Proving the ground-state spin of a seven-site cluster with 12 bonds as a site energy varies

The seven sites have one orbital each, and the 12 bonds are 1–2–3–4–5, 6–7, 1–4, 2–4, 2–5, 2–6, 2–7, 4–6 and 4–7. The Hamiltonian is H = −t Σ hᵢⱼ + U Σ nᵢ↑nᵢ↓, where hᵢⱼ = Σσ (c†ᵢσ cⱼσ + h.c.) hops along a bond. Here t = 1 and U = 8, so energies are in units of t.

Let H(λ) be this Hamiltonian with the energy of sites 1, 3 and 5 raised by λ. E(S) is the finite model's lowest energy with six electrons and total spin S. Which spin is lowest at each point of 1.5 ≤ λ ≤ 4?

Lower bounds are rounded down, intervals where the spin is proved are rounded inwards, and those that contain a crossing outwards. Percentages come from the printed intervals.

Values on a grid prove nothing in between, but each E is a minimum of functions linear in λ, and so is concave. It therefore lies above the chord through any two lower bounds, between their points, and below the straight line ⟨H(λ)⟩ of any one trial state, whose slope is that state's occupation of the shifted sites. The lower bounds below come from verified Cholesky factorizations (the numbers of multiplets are 490 for S = 0 and 588 for S = 1; 0.8 s in all), and the lines from the lowest state at each point, rounded upwards.

λ | E(0) ≥ | line above E(0) | E(1) ≥ | line above E(1) | other spins ≥
1.5 | −0.6169 | −4.4817 + 2.5767λ | −0.9934 | −4.889 + 2.5971λ | −0.7334
2.5 | 1.5689 | −3.5844 + 2.0614λ | 1.5329 | −4.6104 + 2.4574λ | 1.7913
2.6 | 1.7742 | −3.5434 + 2.0453λ | 1.7779 | −4.5769 + 2.4443λ | 2.0367
3 | 2.5805 | −3.3835 + 1.9881λ | 2.6898 | −3.4444 + 2.0448λ | 3.0060
4 | 4.5094 | −2.9873 + 1.8742λ | 4.6666 | −2.9855 + 1.9131λ | 5.0727

The lines above E(0) from λ = 3 and 4 meet at λ ≈ 3.4785, at a height of 3.5321. The nearest rival chord, under E(1), is at 3.6357 there and clears both ends too, so S = 0 on that whole interval. Between λ = 2.5 and 2.6, the chord under E(0) minus the line −4.6104 + 2.4574λ above E(1) goes from 0.0358 to −0.00464, which gives S = 1 from 2.5 up to 2.588. Between λ = 2.6 and 2.5, the chord under E(1) minus the line −3.5434 + 2.0453λ above E(0) goes from 0.00352 to −0.03695, which gives S = 0 from 2.6 down to 2.5914. The points were chosen one at a time, each near the middle of a long stretch that was still open. Using every interval's chords and the lines from its two ends, they decide this much:

point added | proved | share of the range left open
1.5 and 4 | S = 1 on (1.5, 2.18); S = 0 on (3.6, 4) | 57%
3 | S = 1 on (1.5, 2.3); S = 0 on (2.77, 4) | 19%
2.5 | S = 1 on (1.5, 2.58); S = 0 on (2.65, 4) | 2.8%
2.6 | S = 1 on (1.5, 2.5895); S = 0 on (2.5914, 4) | 0.076%

The triplet and the singlet cross somewhere in 2.5895 ≤ λ ≤ 2.5914. At λ = 2.6 their lines' slopes are 2.4443 and 2.0453, so raising λ favours the singlet.